Gap of a valence-bond solid of spins 2, 3/2, 5/2 and 3

An infinite chain repeats the sites A, B, C, D, of spins 2, 3/2, 5/2, 3. H = Σhᵢ has P(7/2) on AB, P(3) + (1/2)P(4) on BC, P(7/2) + (1/2)P(9/2) + (1/3)P(11/2) on CD and P(3) + (1/2)P(4) + (1/3)P(5) on DA, where P(J) projects two neighbours on total spin J. Bound the bulk gap Δ.

All bounds are rounded outwards (lower ones down, upper ones up). The percentage width comes from the printed bounds, as does the percentage after “at least”, which is rounded down.

The ground state Ω has n = 1, 2, 3, 3 spin-½ singlets on AB, BC, CD, DA, which caps J at 5/2, 2, 5/2, 2, and is unique by the AKLT argument. With x = Sᵢ·Sᵢ₊₁:
AB: J = 1/2, 3/2, 5/2, 7/2 has x = −9/2, −3, −1/2, 3, so h = (2x + 9)(x + 3)(2x + 1)/630
BC: J = 1, 2, 3, 4 has x = −21/4, −13/4, −1/4, 15/4, so h = −(4x + 21)(4x + 13)(148x − 635)/161280
CD: J = 1/2, 3/2, 5/2, 7/2, 9/2, 11/2 has x = −10, −17/2, −6, −5/2, 2, 15/2, so h = (x + 10)(2x + 17)(x + 6)(612x² − 6184x + 12395)/9979200
DA: J = 1, 2, 3, 4, 5 has x = −8, −6, −3, 1, 6, so h = (x + 8)(x + 6)(34x² − 265x + 411)/22680

Upper bounds. The single mode ΣuᵢSᵢᶻΩ is orthogonal to Ω. Sᵢᶻ raises a bond's total spin J by at most 1, so the bond costs K|uᵢ − uᵢ₊₁|², with K the product of the top J's probability, the mean squared matrix element and the first penalty. Correlations are ⟨SᵢᶻSⱼᶻ⟩ = (Sᵢ+1)(Sⱼ+1)/3 times −n/(n+2) for each bond between.
bond | J: probability | squared element | K | −n/(n+2)
AB | 1/2: 1/4, 3/2: 2/5, 5/2: 7/20 | 5/2 → 7/2: 8/21 | 2/15 | −1/3
BC | 1: 9/16, 2: 7/16 | 2 → 3: 32/45 | 14/45 | −1/2
CD | 1/2: 1/3, 3/2: 32/75, 5/2: 6/25 | 5/2 → 7/2: 10/7 | 12/35 | −3/5
DA | 1: 3/5, 2: 2/5 | 2 → 3: 6/5 | 12/25 | −3/5
For uᵢ = (−1)ⁱ a cell has energy 7984/1575 and squared norm 5495/141, so Δ ≤ 0.131. Optimizing a plane wave that alters Ω's matrix-product tensors on 1, 2, 3 sites (29, 130, 604 parameters, 2 s) gives Δ ≤ 0.127, 0.0955, 0.0908 at a phase per cell of 0. On 2 sites, waves with Sᶻ = 0, 1, 2 give 0.0955, 0.0955, 0.257.

On three sites the penalized spins of the two bonds overlap by 6j symbols. The lowest sectors of h₁ + h₂ with several states in which both bonds can be penalized:
sites | total spin | bond spins | overlaps | least nonzero level
ABC | 2 | 7/2 × 3,4 | [[3√42/70,√10/70]] | 4900E³ − 12250E² + 9417E − 2256 = 0, E = 0.4971
ABC | 3 | 7/2 × 3,4 | [[3√35/35,1/7]] | 490E³ − 1225E² + 849E − 177 = 0, E = 0.4227
ABC | 4 | 7/2 × 3,4 | [[√231/21,√5/7]] | 294E³ − 735E² + 419E − 55 = 0, E = 0.1895
BCD | 3 | 3,4 × 7/2,9/2 | [[√210/21,√231/42], [√66/21,√15/42]] | 16464E⁴ − 49392E³ + 43323E² − 13321E + 990 = 0, E = 0.1074
BCD | 4 | 3,4 × 7/2,9/2,11/2 | [[√462/63,23√33/198,1/√22], [√22/7,5√77/154,1/√462]] | 0.3249
BCD | 5 | 3,4 × 7/2,9/2,11/2 | [[−√3/3,7√33/66,√143/22], [√273/21,5√3003/462,3√77/154]] | 3696E³ − 12320E² + 11939E − 3019 = 0, E = 0.3944
CDA | 5/2 | 7/2,9/2 × 3,4,5 | [[29√210/630,13√2/42,√33/63], [√2310/126,√22/42,√3/126]] | 0.08866
CDA | 7/2 | 7/2,9/2,11/2 × 3,4,5 | [[√7/14,11√165/210,√110/35], [5√14/28,89√330/4620,4√55/385], [√2/6,√(3/770),1/√13860]] | 0.2893
CDA | 9/2 | 7/2,9/2,11/2 × 3,4,5 | [[−√70/14,17√30/210,√455/35], [√110/22,√(961/2310),√715/110], [√1430/66,√(39/770),1/√495]] | 0.3547
DAB | 7/2 | 3,4,5 × 7/2 | [[√231/21], [√165/35], [1/√210]] | 8820E⁴ − 24990E³ + 19762E² − 5627E + 495 = 0, E = 0.1638
DAB | 9/2 | 3,4,5 × 7/2 | [[√231/21], [√21/7], [1/√21]] | 126E³ − 357E² + 262E − 53 = 0, E = 0.3438
DAB | 11/2 | 4,5 × 7/2 | [[√910/35], [3√35/35]] | 210E² − 385E + 114 = 0, E = 0.3713
Over all sectors, listed or not, the nonzero levels are at least 0.1894 on ABC; 0.1074 on BCD; 0.0886 on CDA; 0.1638 on DAB. As H² ≥ Σ(hᵢ + hᵢ₊₁)² − Σhᵢ², and h² is at most its largest weight times h, H² ≥ γH holds with γ, set by CD, equal to 0.1074 + 0.0886 − 1, which is not positive.

Lower bounds. Let εₘ be the least nonzero level of m consecutive terms with open ends. Terms more than 1 apart commute, so their products are ≥ 0, and ‖h‖ ≤ 1. Squaring the block and adding its translates, as Knabe did, then gives Δ ≥ (mεₘ − 1)/(m − 1), which no length below makes positive. More flexibly, a semidefinite program makes Σᵢⱼhᵢhⱼ/(m − |i − j|) − γΣhᵢ/m + Y⊗1 − 1⊗Y ≥ 0 on the block, where Y acts on the excited states of m − 1 terms, within each total spin. Over all translates Y cancels and only distant products are missing, so H² ≥ γH and Δ ≥ γ.
m | largest matrix | εₘ ≥ | its total spin and sites | unknowns in Y | γ | seconds
2 | 5 | 0.0886 | 5/2, CDA | 9 | fails (≈ −0.61) | 0.07
3 | 18 | 0.0867 | 1, BCDA | 152 | fails (≈ −0.027) | 0.3
4 | 92 | 0.0975 | 5/2, BCDAB | 2752 | 0.0711 | 7
5 | 462 | 0.0991 | 0, DABCDA | – | not run | 2

What mattered at m = 4. Each version of that inequality is limited by a worst block state (uncertified), whose products at distance 0, 1, … add up to about the best γ, in units of its energy. With Y = 0 it has 31, 51, 14, 4% of its energy on successive terms, whereas Y forces equal shares, on average over where the block starts.
version | % of its energy in the leading parts of h | products by distance | γ
Y = 0 | DA(3): 38, CD(7/2): 28, AB(7/2): 14, DA(4): 13, the rest: 7 | 0.920, −1.143, 0.107, 0.003 | none
no products beyond distance 1 | CD(7/2): 26, DA(3): 21, BC(3): 20, AB(7/2): 18, the rest: 15 | 0.924, −1.126 | none
full | CD(7/2): 34, DA(3): 23, BC(3): 19, AB(7/2): 14, the rest: 10 | 0.9479, −1.0251, 0.1398, 0.0085 | 0.0711

So 0.0711 ≤ Δ ≤ 0.0908, a width of 22% of the upper bound. The bound from the best explicit u above is too high by at least 44%.